Ground state of 28 particles with the logarithmic repulsion −ln r on a hemisphere

28 identical classical particles lie on the part z ≥ 0 of the sphere ρ² + z² = 1 (ρ is the distance from the z axis). Each of the 378 pairs adds v = −ln r, with r the straight-line distance. Enclose the lowest energy E₀ over all configurations.

Bounds are rounded outwards (lower ones down, upper ones up). Gaps come from the printed bounds.

The tangent in r² at r = 1.44 gives v ≥ 0.13535 − 0.24113r² (rounded outwards). All points lie in a ball of squared radius 1, so Σ_pairs r² ≤ 784, and E₀ ≥ −137.9. A regular 28-gon at ρ = 1 has the distances 0.224, 0.445, 0.661, 0.868, 1.064, 1.247, 1.414, 1.564, 1.693, 1.802, 1.888, 1.95, 1.987, 2. Unrounded, they give v = 1.496, 0.8096, 0.4147, 0.1418, −0.06210, −0.2207, −0.3466, −0.4470, −0.5268, −0.5889, −0.6354, −0.6678, −0.6868, −0.6931, so E₀ ≤ −46.6.

The best of 600 numerical descents (point group C1), with its particles grouped by place on the meridian, and with distances and energies from the unrounded positions:
particles | ρ | z | azimuths φ (°) | nearest r | Σv within
1 | 1×10⁻⁶ | 1 | – | 0.77 | 0
7 | 0.71 | 0.704 | 5 57 108 160 211 262 314 | 0.617 | 0.367
20 | 1 | 0 | 0 18 36 54 72 90 108 126 144 162 180 198 216 234 252 270 288 306 324 342 | 0.313 | −29.957
Pairs between rows add 1.831 (1 with 2), −6.931 (1 with 3), −37.296 (2 with 3). The total, verified and rounded up, gives E₀ ≤ −71.986.

Let K(x, x′) = Σ_m K_m(s, s′) cos m(φ − φ′), s being the place on the meridian. If each K_m is a positive semidefinite form in a few functions of s, then Σ_ij K, with i = j included, is a sum of squares. Subtracting it and sharing the one-body terms among the pairs gives E₀ ≥ 378 min [v − 2K(x, x′) + W(x) + W(x′)] with W = −K(x, x)/27. With functions adapted to the trial configuration above, a semidefinite program picks K at sampled positions, and the minimum is then bounded rigorously on small cells that cover all positions. Its dual, the relaxed optimum, is a pair distribution that no configuration need have. The table gives its (uncertified) particle count and mean z in zones cut midway between the rows above. Gaps are relative to 28a|v′(a)| = 28.0, with a = 0.313 the median nearest distance.
functions for m = 0, 1, … | relaxed optimum | lower bound | gap | seconds
4 2 2 1 1 | 0.13 at 0.98, 5.29 at 0.82, 22.58 at 0.03 | −87.0 | 54% | 5.1
5 4 3 2 2 1 1 | 1.79 at 0.94, 5.19 at 0.7, 21.02 at 0.01 | −77.51 | 20% | 8.1
7 5 5 4 3 3 3 2 1 1 1 | 0.76 at 0.98, 7.5 at 0.69, 19.74 at ≈0 | −73.26 | 4.6% | 9.0
9 8 7 7 6 5 5 4 4 3 3 2 2 1 1 | 1.18 at 0.99, 6.98 at 0.69, 19.84 at ≈0 | −72.120 | 0.48% | 15
12 10 9 9 8 8 7 7 6 6 5 5 4 4 3 2 2 1 1 1 | 1.65 at 0.97, 6.78 at 0.67, 19.57 at ≈0 | −72.015 | 0.10% | 25

A harmonic costs nothing on a thin ring where its own sum vanishes. On the trial's largest row, the unrounded angles give Σ_ij cos m(φ − φ′) = 0, 0, 0, 0, 0, 9×10⁻⁹, 0.0006, 0, 0, 0, 0, 0, 0.002, 2×10⁻⁸ for m = 1 to 14. Of the best kernel's gap of 0.029 (with shares from unrounded values), 40% is the trial's Σ_ij K, led by m = 0 (40%). Passing from sampled positions to whole cells loses 49%, and the rest is pairs above the minimum.

The number n of particles with z > cos(π/8) ≈ 0.924 is 1 in the trial and 1.65 in the best kernel's relaxed optimum. Once n is fixed, pairs with two, one or no particles there can have separate minima. For n = 1 a new kernel gives 27 × (−0.19071) + 351 × (−0.190487) ≥ −72.011. One more kernel is made for n = 0 and one for n = 2 to 28 together (113 s in all), and each n takes the best bound from any kernel, the earlier ones included:
n | E, at least
0 | −71.955
1 to 2 | −72.011
3 | −71.958
4 to 28 | −71.906
Bounds above −71.986 rule out all but n = 1 and 2 for a ground state. In all, −72.011 ≤ E₀ ≤ −71.986, a gap of 0.089% against the tangent's 235%.